Stability against breakup of charges (−1, +1, +2, −2) of masses (3, 2, 1.5, 1)

Four point charges move in continuous three-dimensional space, with H = Σ pᵢ²/2mᵢ + Σᵢ<ⱼ qᵢqⱼ/rᵢⱼ and ħ = 1. Particles 1 to 4 have charges −1, +1, +2, −2 and masses 3, 2, 1.5, 1. E is the bottom of the spectrum, at zero total momentum. Labels such as 12 name groups of particles. Is there a bound state, and by how much?

All bounds are rounded outwards (lower ones down, upper ones up). Percentages come from the printed numbers and, except the first trial function's, are rounded down.

By the HVZ theorem the continuum starts at the lowest breakup into two fragments. A trial energy proves binding only against lower bounds on those. A fragment with no attraction counts as 0, and a pair with attraction −g/r and ν = 1/mᵢ + 1/mⱼ has −g²/(2ν). Triples are bounded below by a verified local energy (Barta) or by their pairs. Upper bounds come from Gaussians or from their own breakups. Rounded outwards:
12: g = 1, ν = 5/6, energy −0.6
13: g = 2, ν = 1, energy −2
24: g = 2, ν = 1.5, energy [−1.33334, −1.33333]
34: g = 4, ν = 5/3, energy −4.8
123: [−2.00404, −2.00000], not shown to be below its pair 13
124: [−1.33626, −1.33333], not shown to be below its pair 24
134: [−4.80784, −4.80000], not shown to be below its pair 34
234: [−4.80784, −4.80000], not shown to be below its pair 34

The breakups are:
fragments | their charges | energy
12 + 34 | 0, 0 | −5.4
234 + 1 | +1, −1 | [−4.80784, −4.80000]
134 + 2 | −1, +1 | [−4.80784, −4.80000]
13 + 24 | +1, −1 | [−3.33334, −3.33333]
123 + 4 | +2, −2 | [−2.00404, −2.00000]
124 + 3 | −2, +2 | [−1.33626, −1.33333]
14 + 23 | −3, +3 | 0
The lowest is 12 + 34.

A first trial function is exp(−Σ aᵢⱼrᵢⱼ²), with a₁₂ = 0.41, a₁₃ = 0.0076, a₂₄ = 0.0034, a₃₄ = 1.6 and the rest zero. Its kinetic energy is (3/2)Σaν ≈ (3/2)(0.41 × 5/6 + 0.0076 × 1 + 0.0034 × 1.5 + 1.6 × 5/3) ≈ 4.53. Each ⟨1/r⟩ is √(8/(πΩ)), where Ω is the pair's resistance in a network of conductances aᵢⱼ: Ω₁₂ = 2.425, Ω₁₃ = 91.20, Ω₁₄ = 91.44, Ω₂₃ = 92.13, Ω₂₄ = 92.36, Ω₃₄ = 0.6241. The potential energy is −1.025 − 2 × 0.1671 + 2 × 0.1669 + 2 × 0.1663 − 2 × 0.1660 − 4 × 2.020 ≈ −9.10. The total, about −4.57, is 15% short of −5.40000.

Sums of such Gaussians, with every aᵢⱼ locally optimized as a random search adds terms, under a growing cap on their widths, give in ball arithmetic the upper bounds U. Margins are relative, and rounded down.
Gaussians | U | margin below −5.40000 | seconds
1 | −4.577 | −15.3% | 0.08
3 | −5.275 | −2.32% | 0.3
8 | −5.385 | −0.278% | 0.7
20 | −5.39829 | −0.0317% | 1.5
60 | −5.39975 | −0.00463% | 3.1
200 | −5.39987 | −0.00241% | 13

The best U stays 1.3×10⁻⁴ above the fragments' upper bound, with ⟨r₂₄⟩ = 67 in the last trial state. So no binding is found, though these bounds don't exclude it. A separate splitting of H into triples gives E ≥ −5.617, so the binding energy is at most 0.217.